Six protons and eight neutrons in the 0g9/2 shell with a quadrupole force: bounds on the lowest I = 17, T = 1 level

Six protons and eight neutrons occupy one j = 9/2 orbit, a finite basis of 20 states. In MeV,
H = −n₀ − 0.88 n₁ − 0.65 n₂ − 0.35 n₃ − 0.02 n₄ + 0.29 n₅ + 0.48 n₆ + 0.48 n₇ + 0.18 n₈ − 0.55 n₉,
where n_J counts the pairs of angular momentum J = 0, …, 9 (isospin 1 for even J, 0 for odd). The pair energies are those of a pure quadrupole–quadrupole attraction, rounded. Bound E, the lowest of the three levels with total spin I = 17 and isospin T = 1.

Bounds are rounded outwards (lower ones down, upper ones up), and the certificate's collected terms down. Gaps and percentages come from the printed numbers.

⟨H⟩ depends only on the mean n_J ≥ 0, so minimizing it under any conditions that every state obeys bounds E from below. There are 14·13/2 = 91 pairs, so E ≥ 91·(−1) = −91. Written as a sum over pairs, T² fixes Y = n₀ + n₂ + n₄ + n₆ + n₈ at T(T + 1)/2 + 3·14·12/8 = 64. Likewise I² fixes X = 2 n₁ + 6 n₂ + 12 n₃ + 20 n₄ + 30 n₅ + 42 n₆ + 56 n₇ + 72 n₈ + 90 n₉ at I(I + 1) + 14·12·j(j + 1) = 306 + 4158 = 4464. These sum rules give −45.52, at n₀ = 143/4, n₈ = 113/4 and n₉ = 27.

The square of the rank-k multipole operator (k = 2, …, 9) can't be negative. Recoupled into pairs, it is G_k = 14 + 2 Σ R_k(J) n_J ≥ 0, with R_k(J) = −10(−1)^J{9/2 9/2 J; 9/2 9/2 k} (a 6j symbol). The isovector one (k ≥ 1) is G′_k = 42 + 2 (Σ_(J even) − 3 Σ_(J odd)) R_k(J) n_J ≥ 0. The six holes form pairs too. In a channel of w = 2J + 1 (singlet) or 3(2J + 1) (triplet) states, reordering the operators counts h_J = n_J + w(1 − 2·14/20) ≥ 0 of them, so n₀ ≥ 6/5, n₁ ≥ 6/5, n₂ ≥ 6, n₃ ≥ 14/5, n₄ ≥ 54/5, n₅ ≥ 22/5, n₆ ≥ 78/5, n₇ ≥ 6, n₈ ≥ 102/5 and n₉ ≥ 38/5. The SO(5) quasi-spin Casimir gives n₀ = [(14 − v)(12 − v)/4 + t(t + 1) − 2]/10 at seniority v and reduced isospin t. State counting allows (v, t) = (6, 1), so n₀ = 6/5.

Of these 28 inequalities the minimum violates 17. Each step imposes the violated one that raises the bound most. Only the closest runners-up are named, and bounds come from the unrounded minima.
1. G₃ = 14 − (6006 n₀ + 4550 n₁ + 2093 n₂ − 555 n₃ − 2429 n₄ − 2709 n₅ − 1120 n₆ + 1568 n₇ + 2940 n₈ − 1764 n₉)/3003 is −69.3 there. Imposing G₃ ≥ 0 gives E ≥ −29.39, at n₂ ≈ 28.03, n₄ ≈ 13.92, n₈ ≈ 22.05 and n₉ = 27. In its place, G₉ (which was −58) would give −29.84, G′₃ (which was −105) would give −30.10 and n₆ ≥ 78/5 would give −33.17.
2. G′₁ = 42 − (198 n₀ − 570 n₁ + 174 n₂ − 450 n₃ + 118 n₄ − 234 n₅ + 30 n₆ + 78 n₇ − 90 n₈ + 486 n₉)/99 is −136 there. Imposing G′₁ ≥ 0 gives E ≥ −15.05, at n₁ ≈ 9.59, n₂ ≈ 3.29, n₄ ≈ 29.10, n₈ ≈ 31.61 and n₉ ≈ 17.41. In its place, n₇ ≥ 6 would give −18.46, G₉ (which was −20) would give −21.97 and n₅ ≥ 22/5 would give −22.44.
3. Imposing n₇ ≥ 6 gives E ≥ −7.59, at n₁ ≈ 7.27, n₂ ≈ 2.39, n₄ ≈ 30.24, n₇ = 6, n₈ ≈ 31.37 and n₉ ≈ 13.73. In its place, n₆ ≥ 78/5 would give −10.02.
4. Imposing n₆ ≥ 78/5 gives E ≥ −2.56, at n₁ ≈ 7.27, n₂ ≈ 4.91, n₄ ≈ 18.05, n₆ = 78/5, n₇ = 6, n₈ ≈ 25.45 and n₉ ≈ 13.73. In its place, G₄ (which was −23) would give −3.71.
5. Imposing n₅ ≥ 22/5 gives E ≥ −0.10, at n₁ ≈ 4.27, n₂ ≈ 8.78, n₄ ≈ 13.13, n₅ = 22/5, n₆ = 78/5, n₇ = 6, n₈ ≈ 26.49 and n₉ ≈ 12.33. In its place, G′₂ (which was −41) would give −0.86.
6. Imposing n₃ ≥ 14/5 gives E ≥ 0.09, at n₁ ≈ 1.79, n₂ ≈ 10.84, n₃ = 14/5, n₄ ≈ 10.52, n₅ = 22/5, n₆ = 78/5, n₇ = 6, n₈ ≈ 27.04 and n₉ ≈ 12.01. In its place, G′₂ (which was −8.7) would give 0.06.
7. Imposing n₀ ≥ 6/5 gives E ≥ 0.23, at n₀ = 6/5, n₁ ≈ 1.79, n₂ ≈ 8.72, n₃ = 14/5, n₄ ≈ 11.54, n₅ = 22/5, n₆ = 78/5, n₇ = 6, n₈ ≈ 26.94 and n₉ ≈ 12.01. In its place, G₆ (which was −2.2) would give 0.15.
Now all 28 hold. For a certificate, subtract the conditions with rounded multipliers, collect terms, and give all 91 pairs the lowest coefficient:
H ≥ H − 0.28994 G₃ − 0.10514 G′₁ − 1.2437 h₇ − 0.32246 h₆ − 0.55812 h₅ − 0.068893 h₃ − 0.11068 h₀ − 0.74465 (Y − 64) − 0.0095668 (X − 4464)
≥ 97.1627 − 1.0652 n₀ − 1.0652 n₁ − 1.0652 n₂ − 1.0652 n₃ − 1.0652 n₄ − 1.0652 n₅ − 1.0652 n₆ − 1.0653 n₇ − 1.0652 n₈ − 1.0652 n₉
≥ 97.1627 − 91·1.0653 ≥ 0.22. The unrounded certificate, which isn't printed, proves the stronger 0.23.
Leaving out one group at a time, the linear program falls to −1.38 without the hole pairs, to −0.57 without the G′_k and to −0.11 without the odd-rank G_k, and can spare seniority or the even-rank G_k.

Trial states in this sector bound E from above. The best I = 17, T = 1 vector in 9 determinants (20 ms), with n_J ≈ 1.20, 1.20, 6.92, 3.16, 11.69, 4.82, 17.96, 7.14, 26.24, 10.67, gives E ≤ 4.21. (A state of greatest G₂ does as well, to two decimals.) The best vector's excess of 3.99 MeV over 0.22 comes from the certificate's terms (multiplier times value in the unrounded state), led by 1.2437·1.14 for h₇ (36%), 0.28994·2.90 for G₃ (21%), 0.32246·2.36 for h₆ (19%), 0.10514·6.60 for G′₁ (17%) and 0.55812·0.425 for h₅ (6%).

For O of the form a†a†a† (T1) or a†a†a (T2), the three-body terms of O†O + OO† ≥ 0 cancel, which leaves 49 matrix conditions on the n_J, of size ≤ 10. Step 7 violates twelve, above all T2 at rank 5/2 and isospin 1/2. That one implies 11 n₀ − 9 n₁ + 2 n₂ − 7 n₃ + 15 n₄ + 6 n₅ + 22 n₆ + 98 n₇ − 34 n₈ − 27 n₉ ≥ 0, where step 7 has −115, and this cut alone gives 1.39. With all 49, a minimum (uncertified) has n_J ≈ 1.20, 1.53, 7.57, 2.94, 11.83, 4.42, 17.07, 6.80, 26.33, 11.31.
conditions | E ≥ | gap | time
sum rules | −45.52 | 3360% | <1 ms
linear program | 0.23 | 269% | 6 ms
+ T1 | 0.23 | 269% | 40 ms
+ T2 | 2.52 | 114% | 0.1 s
Gaps to the upper bound are shares of the 1.48 MeV spread of the pair energies. So 2.52 ≤ E ≤ 4.21 MeV, with the lower bound from the T2 row, whose own certificate isn't printed.

For 14 nucleons and I = 17, each isospin has its own value of Y, and so its own two lower bounds and upper bound:
T | levels | linear program | + T1, T2 | E ≤
0 | 4 | −0.37 | 2.03 | 3.47
1 | 3 | 0.23 | 2.52 | 4.21
2 | 1 | 2.53 | 4.42 | 5.86
The best trial state has T = 0, but these figures don't exclude T = 1 as the lowest.